7 repelling beads joined by 9 springs

Classical beads a to g move in a plane. Each of the springs ab, ac, bc, be, cd, de, df, dg, fg has the energy r²/2, and each of the 21 pairs of beads adds 1/r, r being their distance. Springs can cross. Enclose the lowest energy E₀.

Bounds are rounded outwards (lower ones down, upper ones up), the best c down, and energies in other dimensions up. Unless stated otherwise, gaps come from the printed bounds.

For any w > 0, 1/r ≥ m(w) − wr²/2 with m = (3/2)w^(1/3), and equality at w = 1/r³. Giving each pair a weight w leaves Σ m(w) plus a quadratic form in the positions, with the matrix Ω = L − L(w), where L is the springs' graph Laplacian and L(w) that of the weights. So Ω ⪰ 0 proves E₀ ≥ Σ m(w).

Equal weights. The degrees are 2, 3, 3, 4, 2, 2, 2, and det(λ − L) = λ(λ − 3)(λ⁵ − 15λ⁴ + 83λ³ − 207λ² + 223λ − 77). Its lowest nonzero root, 0.6338, must cover the eigenvalue 7w of L(w), so w = 0.09054 (rounded down) and E₀ ≥ 14.14.

Paths. There are 9, 8, 4 pairs at graph distances D = 1, 2, 3. Try w = c/D³. By Cauchy–Schwarz a pair's r² is at most D times the sum of r² along a shortest path, so it loads each spring there by c/D², shared equally among such paths. The loads, divided by c, are
cd: 1 + 4/4 + 3/9 = 2.3333
de: 1 + 3/4 + 1/9 = 1.8611
df dg: 1 + 2/4 + 2/9 = 1.7222
be: 1 + 2/4 + 1/9 = 1.6111
ac: 1 + 1/4 + 2/9 = 1.4722
bc: 1 + 1/4 + 1/9 = 1.3611
ab: 1 + 1/4 = 1.25
fg: 1
Loads up to 1 keep Ω ⪰ 0, so c ≈ 0.4286. The unrounded c gives m ≈ 1.13092, 0.56546, 0.37697 and E₀ ≥ 16.20. Testing Ω directly allows c = 0.5607, for 17.72.

Free weights. E is convex in the Gram matrix of the beads, so its minimum in 6 dimensions is easy to find, and its unrounded distances give the best w, here rounded down.
pairs | D | r | w | m | r in 2D
ab | 1 | 1.072 | 0.811 | 1.39883 | 1.07
ac | 1 | 1.133 | 0.687 | 1.32356 | 1.13
bc | 1 | 1.062 | 0.834 | 1.41193 | 1.06
be | 1 | 1.200 | 0.578 | 1.24949 | 1.20
cd | 1 | 1.438 | 0.336 | 1.04281 | 1.44
de | 1 | 1.291 | 0.464 | 1.16126 | 1.29
df dg | 1 | 1.214 | 0.559 | 1.23565 | 1.21–1.22
fg | 1 | 0.962 | 1.12 | 1.55775 | 0.96
ad | 2 | 2.541 | 0.0609 | 0.59015 | 2.55
ae | 2 | 2.182 | 0.0962 | 0.68731 | 2.18
bd | 2 | 1.985 | 0.127 | 0.75398 | 1.99
ce | 2 | 1.509 | 0.291 | 0.99401 | 1.50
cf cg | 2 | 2.516 | 0.0628 | 0.59623 | 2.38–2.66
ef eg | 2 | 2.329 | 0.0791 | 0.64390 | 2.17–2.49
af ag | 3 | 3.632 | 0.0208 | 0.41252 | 3.51–3.77
bf bg | 3 | 3.136 | 0.0324 | 0.47820 | 3.14–3.15
Ω has the diagonal 0.303, 0.585, 0.726, 1.894, 0.413, 0.126, 0.126, and exact elimination finds only the positive pivots 0.303, 0.467, 0.125, 0.02, 0.001, 0.003. So E₀ ≥ 18.904. Weights of 14 digits (<0.01 s) give 18.911, and with the best of 150 descents in 2D,
18.911 ≤ E₀ ≤ 18.923.

Relative to the upper bound, the gap is 25% with equal weights, 14% with paths, 6.4% with the best c and 0.063% with free weights. The relaxed optimum spans 3 dimensions (numerically), with Σx² = 12.1, 1.64, 0.463 along its principal axes. The trial has Σx² = 12.2, 2.07. Of the gap, from unrounded values, 0.1% is the quadratic form Ω, and the tangents lose 99.9%, led by the rows of ef (55.5%), cf (33.1%) and af (9.5%). The best energies found in 1D (20.514) and in 3D (18.912) obey the same bound.